Pairing of 47 active spin-½ atoms in shells of a circular trap: quasi-spin bounds

Above one frozen level, the model keeps seven levels at ε = 0, 1, 2, 3, 4, 5, 6 (in model units), with room for 2, 3, 4, 5, 6, 7, 8 time-reversed pairs. Of the 47 spin-½ atoms, one in level 1 stays unpaired (seniority 1), and its fixed energy 0 is left out. With p_j pairs in level j, and S₊ = Σ S_j₊ creating a pair in any state,
H = 2 p₂ + 4 p₃ + 6 p₄ + 8 p₅ + 10 p₆ + 12 p₇ − G S₊S₋, G = 0.5.
Bound the lowest energy E in this sector.

Bounds are rounded outwards (lower ones down, upper ones up), and the terms that go into them to the safe side. Gaps come from the printed numbers, unless stated otherwise.

Blocking leaves Ω = 1, 3, 4, 5, 6, 7, 8 places for 23 pairs. The levels are quasi-spins 1/2, 3/2, 2, 5/2, 3, 7/2, 4, with S_j₊S_j₋ = p_j(Ω_j − p_j + 1). The Fermi sea p = (1, 3, 4, 5, 6, 4, 0) gives E ≤ 140 − 0.5·(1·1 + 3·1 + 4·1 + 5·1 + 6·1 + 4·4) = 122.5. The total quasi-spin is ≤ 17, so its Casimir gives S₊S₋ ≤ 23·12 = 276 and E ≥ 140 − 0.5·276 = 2. The state φ that attains 276 fills each level to 23/34, and has energy (23/34)·266 − 138 ≤ 42.0.

Pair vibrations (RPA). Close the lowest six levels, with 26 pairs and energy 170. Let b = S_j₋/√Ω_j above and S_j₊/√Ω_j below. Then b†b is at most the number of excitations and [b, b†] ≤ 1, so Bogoliubov's sum of squares for true bosons, if stable, still bounds H from below. Give the bosons the coupling 0.051, and bound the other 0.449 of G by the Casimir. The modes solve
1/z + 3/(z − 2) + 4/(z − 4) + 5/(z − 6) + 6/(z − 8) + 7/(z − 10) + 8/(12 − z) = 1/0.051.
At z = 10.81 the left side is at most 0.10 + 0.35 + 0.59 + 1.04 + 2.14 + 8.65 + 6.73 < 1/0.051, so this chemical potential is stable, and the roots below that are ≤ 0.05, 2.13, 4.18, 6.24, 8.34 and 10.81. Their shifts from the closed levels give the zero-point energy, and the three missing pairs count at the chemical potential, so E ≥ 170 − 3·10.81 − (0.05 − 0) − (2.13 − 2) − (4.18 − 4) − (6.24 − 6) − (8.34 − 8) − (10.81 − 10) − 0.449·276 ≥ 11.8.

Cauchy–Schwarz. Here the hole ordering S₊S₋ = S₋S₊ + 12 does better. With weights w = 0.03, 0.1, 0.11, 0.13, 0.18, 0.21, 0.24 of sum 1, S₋S₊ ≤ Σ S_j₋S_j₊/w_j, so H ≥ Σ f_j(p_j) − 6 with convex f_j:
f₁ = −(0.5/0.03)(p + 1)(1 − p), increments 16.7
f₂ = 2 p − (0.5/0.1)(p + 1)(3 − p), increments −3.0, 7.0, 17.0
f₃ = 4 p − (0.5/0.11)(p + 1)(4 − p), increments −5.1, 4.0, 13.1, 22.2
f₄ = 6 p − (0.5/0.13)(p + 1)(5 − p), increments −5.5, 2.2, 9.8, 17.5, 25.2
f₅ = 8 p − (0.5/0.18)(p + 1)(6 − p), increments −3.1, 2.4, 8.0, 13.6, 19.1, 24.7
f₆ = 10 p − (0.5/0.21)(p + 1)(7 − p), increments −1.9, 2.9, 7.6, 12.4, 17.1, 21.9, 26.7
f₇ = 12 p − (0.5/0.24)(p + 1)(8 − p), increments −0.5, 3.7, 7.8, 12.0, 16.2, 20.3, 24.5, 28.7
The 23 smallest increments end at 17.0 (next: 17.1) and give p = (1, 3, 3, 3, 4, 4, 5), so E ≥ 0 + 6 − 6.19 − 12.77 + 4.22 + 4.28 + 22.5 − 6 ≥ 12.0.

Two-level pieces. Write H as a sum of six pieces, each with one step of the spectrum and a share of G, so that E is at least the sum of their minima. With q pairs above level k, a piece is tridiagonal in q, for two quasi-spins that Perron–Frobenius makes maximal.
k | piece | quasi-spins | q | lowest ≥
1 | 2 q − 0.005 S₊S₋ | 1/2, 33/2 | 22 to 23 | 42.67
2 | 2 q − 0.05 S₊S₋ | 2, 15 | 19 to 23 | 25.54
3 | 2 q − 0.09 S₊S₋ | 4, 13 | 15 to 23 | 8.79
4 | 2 q − 0.115 S₊S₋ | 13/2, 21/2 | 10 to 21 | −5.08
5 | 2 q − 0.125 S₊S₋ | 19/2, 15/2 | 4 to 15 | −16.01
6 | 2 q − 0.115 S₊S₋ | 13, 4 | 0 to 8 | −22.45
Piece 1 has diagonal (42.675, 44.735) and off-diagonal −0.005·(√253). Shifted by −42.67, its pivots are 0.00500, 0.80 > 0.
Piece 2 has diagonal (26.4, 28.7, 31.2, 33.9, 36.8) and off-diagonal −0.05·(√880, √1260, √1188, √736). Shifted by −25.54, its pivots are 0.860, 0.602, 0.426, 1.39, 9.9 > 0.
Summing all six, E ≥ 33.46.

Barta. No off-diagonal element of H is positive, so E is at least the least local energy Hψ/ψ of any ψ > 0. With the amplitude Π x_j^p_j on each placement of the 23 pairs, Hψ/ψ = Σ 2ε_j p_j − G[23 + (Σ p_j/x_j)(Σ (Ω_j − p_j) x_j)]. For x = 1, 0.917, 0.841, 0.76, 0.683, 0.604, 0.526, the five lowest of the 4,775 fillings p and the highest are
(0, 0, 0, 2, 6, 7, 8): 226 − 0.5·(23 + 38.215·9.395) ≥ 34.98
(1, 1, 0, 0, 6, 7, 8): 216 − 0.5·(23 + 37.674·8.998) ≥ 35.00
(1, 3, 0, 0, 4, 7, 8): 204 − 0.5·(23 + 36.927·8.53) ≥ 35.00
(1, 0, 0, 1, 6, 7, 8): 220 − 0.5·(23 + 37.9·9.155) ≥ 35.01
(1, 3, 4, 0, 0, 7, 8): 188 − 0.5·(23 + 35.8264·7.898) ≥ 35.02
(0, 0, 4, 5, 6, 7, 1): 176 − 0.5·(23 + 33.611·7.433) ≥ 39.58
So E ≥ 34.98.

The projected BCS state (S₁₊ + 0.91 S₂₊ + 0.82 S₃₊ + 0.73 S₄₊ + 0.65 S₅₊ + 0.58 S₆₊ + 0.51 S₇₊)²³|blocked⟩/23! has a squared norm of about 1.72, the t²³ coefficient of (1 + t) (1 + 0.8281 t)³ (1 + 0.6724 t)⁴ (1 + 0.5329 t)⁵ (1 + 0.4225 t)⁶ (1 + 0.3364 t)⁷ (1 + 0.2601 t)⁸. It has ⟨p⟩ ≈ 0.838, 2.43, 3.10, 3.65, 4.08, 4.39, 4.51 and, from unrounded values, Σ 2ε_j⟨p_j⟩ ≤ 169.8472 and ⟨S₊S₋⟩ ≥ 266.2246, so E ≤ 169.8472 − 0.5·266.2246 ≤ 36.735. Barta's least and greatest local energies Hψ/ψ for a converged ψ > 0 (4,775 components, 0.2 s) give 36.732 ≤ E ≤ 36.733, with ⟨p⟩ ≈ 0.838, 2.43, 3.10, 3.66, 4.10, 4.38, 4.50. That upper bound is a gain of 85.767 on the sea, of which this projected state misses 0.0023%.

The column G = 0.5 gives the gap from each lower bound above to 36.733, as a share of that gain. The other two use their own gains, and retuned, unrounded bounds.
method | G = 0.125 | G = 0.5 | G = 2 | time
Casimir | 307% | 40% | 8.7% | <1 ms
bosons | 173% | 29% | 6.5% | 0.2 s
Cauchy–Schwarz | 45% | 29% | 25% | 0.2 s
two-level pieces | 64% | 3.8% | 0.23% | 0.2 s
Barta | 41% | 2.0% | 0.11% | 80 ms